Ground-state bootstrap of two planar rotors with chiral coupling

The angles φⱼ have period 2π, and nⱼ = −i ∂/∂φⱼ has no cut-off. H = n₁² + n₂² + V, with
  V = cos 2φ₁ + 6 sin(φ₁ − φ₂) + cos 2φ₂ − 6 cos 3φ₁.
Bound the ground energy E₀ on both sides.

Bounds are rounded outwards (lower ones down, upper ones up). Gaps and growth factors come from the printed numbers.

The ground state is invariant under (φ₁, φ₂) → (−φ₁, −φ₂ + π). For an angle θ, write i[H, θ] = 2κm with [θ, m] = i, and V′ = i[m, V]. The stationarity of m sin tθ is the recursion 2κt⟨m cos tθ m⟩ = ⟨V′ sin tθ⟩ − ½κt³⟨cos tθ⟩. For instance, at t = 1:
  θ = 3φ₁: κ = 9, m = (1/3)n₁, V′ = (−2 sin 2φ₁ + 6 cos(φ₁ − φ₂) + 18 sin 3φ₁)/3
    ⟨m cos θ m⟩ = (18 − 2⟨cos φ₁⟩ − 27⟨cos 3φ₁⟩ + 6⟨sin(2φ₁ + φ₂)⟩ + 2⟨cos 5φ₁⟩ + 6⟨sin(4φ₁ − φ₂)⟩ − 18⟨cos 6φ₁⟩)/108
  θ = 2φ₁: κ = 4, m = 0.5n₁, V′ = −sin 2φ₁ + 3 cos(φ₁ − φ₂) + 9 sin 3φ₁
    ⟨m cos θ m⟩ = (−1 + 9⟨cos φ₁⟩ − 4⟨cos 2φ₁⟩ + 3⟨sin(φ₁ + φ₂)⟩ + ⟨cos 4φ₁⟩ + 3⟨sin(3φ₁ − φ₂)⟩ − 9⟨cos 5φ₁⟩)/16
  θ = φ₁ − φ₂: κ = 2, m = 0.5n₁ − 0.5n₂, V′ = −sin 2φ₁ + 6 cos(φ₁ − φ₂) + sin 2φ₂ + 9 sin 3φ₁
    ⟨m cos θ m⟩ = −0.25⟨cos(φ₁ + φ₂)⟩ − 0.25⟨cos(φ₁ − φ₂)⟩ + 1.125⟨cos(2φ₁ + φ₂)⟩ + 0.125⟨cos(3φ₁ − φ₂)⟩ + 0.75⟨sin(2φ₁ − 2φ₂)⟩ + 0.125⟨cos(φ₁ − 3φ₂)⟩ − 1.125⟨cos(4φ₁ − φ₂)⟩

For a real periodic F, H is the local energy ε = (H exp F)/exp F plus a positive form in the operators ∂ⱼ − ∂ⱼF. Take
  F = −0.1 cos 2φ₁ − 0.8 sin(φ₁ − φ₂) − 0.1 cos 2φ₂ + 0.4 cos 3φ₁
  ∂₁F = 0.2 sin 2φ₁ − 0.8 cos(φ₁ − φ₂) − 1.2 sin 3φ₁
  ∂₂F = 0.8 cos(φ₁ − φ₂) + 0.2 sin 2φ₂
  ε = −1.4 + 0.24 cos φ₁ + 0.6 cos 2φ₁ + 4.4 sin(φ₁ − φ₂) + 0.6 cos 2φ₂ − 2.4 cos 3φ₁ − 0.96 sin(2φ₁ + φ₂) + 0.02 cos 4φ₁ + 0.16 sin(3φ₁ − φ₂) − 0.64 cos(2φ₁ − 2φ₂) + 0.16 sin(φ₁ − 3φ₂) + 0.02 cos 4φ₂ − 0.24 cos 5φ₁ − 0.96 sin(4φ₁ − φ₂) + 0.72 cos 6φ₁
A sum of squares proves ε ≥ −7.6, so E₀ ≥ −7.6. With more harmonics,
  F = −0.07 cos 2φ₁ − 1.15 sin(φ₁ − φ₂) − 0.17 cos 2φ₂ + 0.4 cos 3φ₁ + 0.15 sin(2φ₁ + φ₂) + 0.05 sin(4φ₁ − φ₂)
  ε = −2.1876 + 0.168 cos φ₁ + 0.042 sin φ₂ + 0.72 cos 2φ₁ − 0.23 sin(φ₁ + φ₂) + 3.82 sin(φ₁ − φ₂) + 0.32 cos 2φ₂ − 1.94 cos 3φ₁ − 0.63 sin(2φ₁ + φ₂) + 0.079 sin(2φ₁ − φ₂) + 0.1725 cos(φ₁ + 2φ₂) + 0.0098 cos 4φ₁ + 0.161 sin(3φ₁ − φ₂) − 1.375 cos(2φ₁ − 2φ₂) + 0.391 sin(φ₁ − 3φ₂) + 0.0578 cos 4φ₂ − 0.168 cos 5φ₁ − 0.025 sin(4φ₁ + φ₂) − 0.53 sin(4φ₁ − φ₂) − 0.051 sin(2φ₁ + 3φ₂) + 0.6675 cos 6φ₁ + 0.36 sin(5φ₁ + φ₂) − 0.05625 cos(4φ₁ + 2φ₂) − 0.028 sin(6φ₁ − φ₂) + 0.2875 cos(5φ₁ − 2φ₂) − 0.017 sin(4φ₁ − 3φ₂) + 0.24 sin(7φ₁ − φ₂) − 0.02125 cos(8φ₁ − 2φ₂)
Now ε ≥ −6.79, so E₀ ≥ −6.79.

At level L, an operator O combines products of up to L of V's exponentials, and of up to L − 1 with one nⱼ. Every state has ⟨O†O⟩ ≥ 0, and the ground state is stationary and has ⟨O†[H, O]⟩ ≥ 0 too. The least and greatest ⟨H⟩ that they allow bound E₀, by exactly checked semidefinite duals. The gap is from the lower bound to the best trial energy, relative to the energy gained from V, −E₀ ≈ 5.88.

L | operators | lower, from ⟨O†O⟩ alone | lower | upper | gap | seconds
1 | 11 | −6.88 | −6.58 | none | 0.12 | 0.08
2 | 55 | −5.957 | −5.900 | −3.21 | 0.0039 | 3

Trial states give E₀ ≤ −5.72 (a product state) and E₀ ≤ −5.877 (all |nⱼ| ≤ 15). With constraints left out at level 2:

restriction | lower | distance from the best trial energy grows by
no exponential multiplies an nⱼ | −6.03 | ×6.7
⟨O†[H, O]⟩ ≥ 0 only at level 1, stationarity kept | −5.947 | ×3.0
no product of two exponentials | −6.04 | ×7.1
no new operator uses 2φ₁ | −5.964 | ×3.8
no new operator uses φ₁ − φ₂ | −5.963 | ×3.7

The constraints bound other means too. The last two columns are uncertified.

mean of | certified at level 2, with ⟨H⟩ ≤ the trial energy | an optimum of ⟨O†O⟩ ≥ 0 at level 1 | product state
sin(φ₁ − φ₂) | [−0.800, −0.785] | −0.78 | −0.78
cos 2φ₁ | [−0.41, −0.26] | −0.59 | −0.41
cos 2φ₂ | [−0.049, 0.051] | 0.11 | 0.041
cos 3φ₁ | [0.548, 0.591] | 0.61 | 0.60
n₁² | [1.83, 2.10] | 1.45 | 2.14
n₁n₂ | [−0.306, −0.226] | −0.22 | 0 within 10⁻⁴
n₂² | [0.657, 0.732] | 0.53 | 0.74

Second-order perturbation theory gives −11.25, which is provably too low. The harmonic approximation min V + ½Σω, with min V ≈ −12.313 and ω ≈ 3.38, 11.15, gives −5.048, which is provably too high.